Closed-walk bounds for the Γ-matrix Kitaev model on a 3/8-depleted simple cubic lattice, K = (3, 3, 2)

Spins 3/2, each with five anticommuting Hermitian matrices Γ that square to 1, sit on an infinite simple cubic lattice with 3/8 of its sites removed. Its 3D cell has five sites (A1, A2, B1, B2, C), and B2(−1,0,0) is B2 shifted by (−1,0,0) cells. Each cell's ten bonds form three symmetry classes:
class 1, K₁ = 3: A1–B2, A1–B2(−1,0,0), A2–B1, A2–B1(−1,0,0) (making chains)
class 2, K₂ = 3: B1–C, B1–C(−1,0,0), B2–C(0,1,0), B2–C(−1,1,0) (making one-dimensional strands)
class 3, K₃ = 2: A1–A2, A1–A2(0,0,−1) (making chains)
A site uses a different Γ for each of its bonds in H = Σ K ΓᵢΓⱼ. Bound the ground-state energy per site, e, without assuming a flux sector.

Bounds are rounded outwards (lower ones down, upper ones up), and any percentage after “over” down. Gaps come from the printed bounds.

Kitaev's mapping turns H into free Majorana fermions with conserved bond signs uᵢⱼ = −uⱼᵢ = ±1. For the best signs, e = −⟨|ε|⟩/2, averaged over the eigenvalues ε of Mᵢⱼ = iKuᵢⱼ. Row sums show |ε| ≤ 12. The moments μₙ = ⟨εⁿ⟩ count closed walks, and odd loops cancel against their reverses. Let w₁, w₂, w₃, w₄ be the mean product of iu around these loops, from −1 (π flux) to 1:
w₁: A2–B1–C(−1,0,0)–B1(−1,0,0), two squares a cell
w₂: B1–C–B2(0,−1,0)–C(−1,0,0), one square a cell
w₃: A2–B1–C–B2(0,−1,0)–C(−1,0,0)–B1(−1,0,0), four hexagons a cell
w₄: A1–A2–B1–A2(1,0,0)–A1(1,0,0)–B2, two hexagons a cell
With ΣK² = 26 at A1, 36 at B1 and 36 at C,
  μ₂ = 32
  μ₄ = 1824 + (1296/5)w₁ + (648/5)w₂
  μ₆ = 123632 + (190512/5)w₁ + (104976/5)w₂ + (34992/5)w₃ + (7776/5)w₄
  μ₈ = 45850664/5 + (21710592/5)w₁ + (12760416/5)w₂ + (7511616/5)w₃ + (1368576/5)w₄ + (2199312/5)v
where −1 ≤ v ≤ 1 averages the 23 further loops a cell that 8 steps can trace.

Cauchy–Schwarz gives e ≥ −√μ₂/2 ≥ −2.8285. An even polynomial that touches t = |ε| from above at 4 and 8 uses more:
  180224 + 19200t² − 192t⁴ + t⁶ − 110592t = (t − 4)²(t − 8)²(176 + 24t + t²) ≥ 0.
Averaging gives 110592⟨|ε|⟩ ≤ 568048 − 11664w₁ − 3888w₂ + (34992/5)w₃ + (7776/5)w₄, which is at most 2960768/5, at w₁ = −1, w₂ = −1, w₃ = 1 and w₄ = 1. So e ≥ −23131/8640 > −2.6772.

For a trial sector, take u = 1 along each bond as listed, but −1 on B1–C(−1,0,0), B2–C(−1,1,0), A1–A2(0,0,−1), A1(0,1,0)–B2(−1,1,0) and A2(0,1,0)–B1(0,1,0), repeated by (1,0,0), (0,2,1) and (0,0,1). Then w₁ = −1, w₂ = −1, w₃ = 1 and w₄ = 1, and this sector has μ₄ = 7176/5 and μ₆ = 73088. Hölder's inequality gives e ≤ −√(μ₂³/μ₄)/2 ≤ −2.3891, and polynomials under |ε| of degree 8, 12 and 32 give −2.5441, −2.5834 and −2.6137. An uncertified band sum is −2.6189.

Any even polynomial above |ε| on [0, 12] bounds e from below once every loop is given its worst flux. A linear program picks one of each degree, and Sturm's theorem checks it. The last two columns describe the uncertified optimum, and like the gap they use the loop relations.
degree | loop types | e ≥ | with loop relations | relative gap to −2.6137 | touches at t | w₁, w₂, w₃, w₄
2 | 0 | −2.8285 | −2.8285 | 8.2% | 5.7 | –
4 | 2 | −2.7673 | −2.7673 | 5.9% | 5.3, 12.0 | −1, −1
6 | 4 | −2.6704 | −2.6702 | 2.2% | 3.6, 7.3 | −1, −1, 1, 1
8 | 14 | −2.6704 | −2.6626 | 1.9% | 3.4, 7.2, 12.0 | −1, −1, 1, 1
10 | 35 | −2.6704 | −2.6424 | 1.1% | 2.7, 6.3, 8.3 | −0.97, −0.97, 1, 1
12 | 137 | −2.6704 | −2.6381 | 0.93% | 2.3, 5.7, 7.8, 12.0 | −1, −1, 1, 1
Loops of types 1 and 2 merge into one of type 3, whose sign is their product. That relation requires −w₁ + w₂ + w₃ ≤ 1. Without the relations, the optimum at degree 6 has w₁ = −1, w₂ = −0.92 and w₃ = 1, which makes the left side 1.08.

The best lower bound is the table's entry for degree 12 with loop relations, from a separate polynomial that isn't printed. So −2.6381 ≤ e ≤ −2.6137. At degree 12 with the loop relations, w₁ ≥ −0.68 would force e ≥ −2.6128, so over 84% of those squares have π flux; and w₂ ≥ −0.53 would force e ≥ −2.6132, so over 76% of those squares have π flux; and w₃ ≤ 0.56 would force e ≥ −2.6134, so over 78% of those hexagons have zero flux. Only w₁, w₂ and w₃ were tested in this way.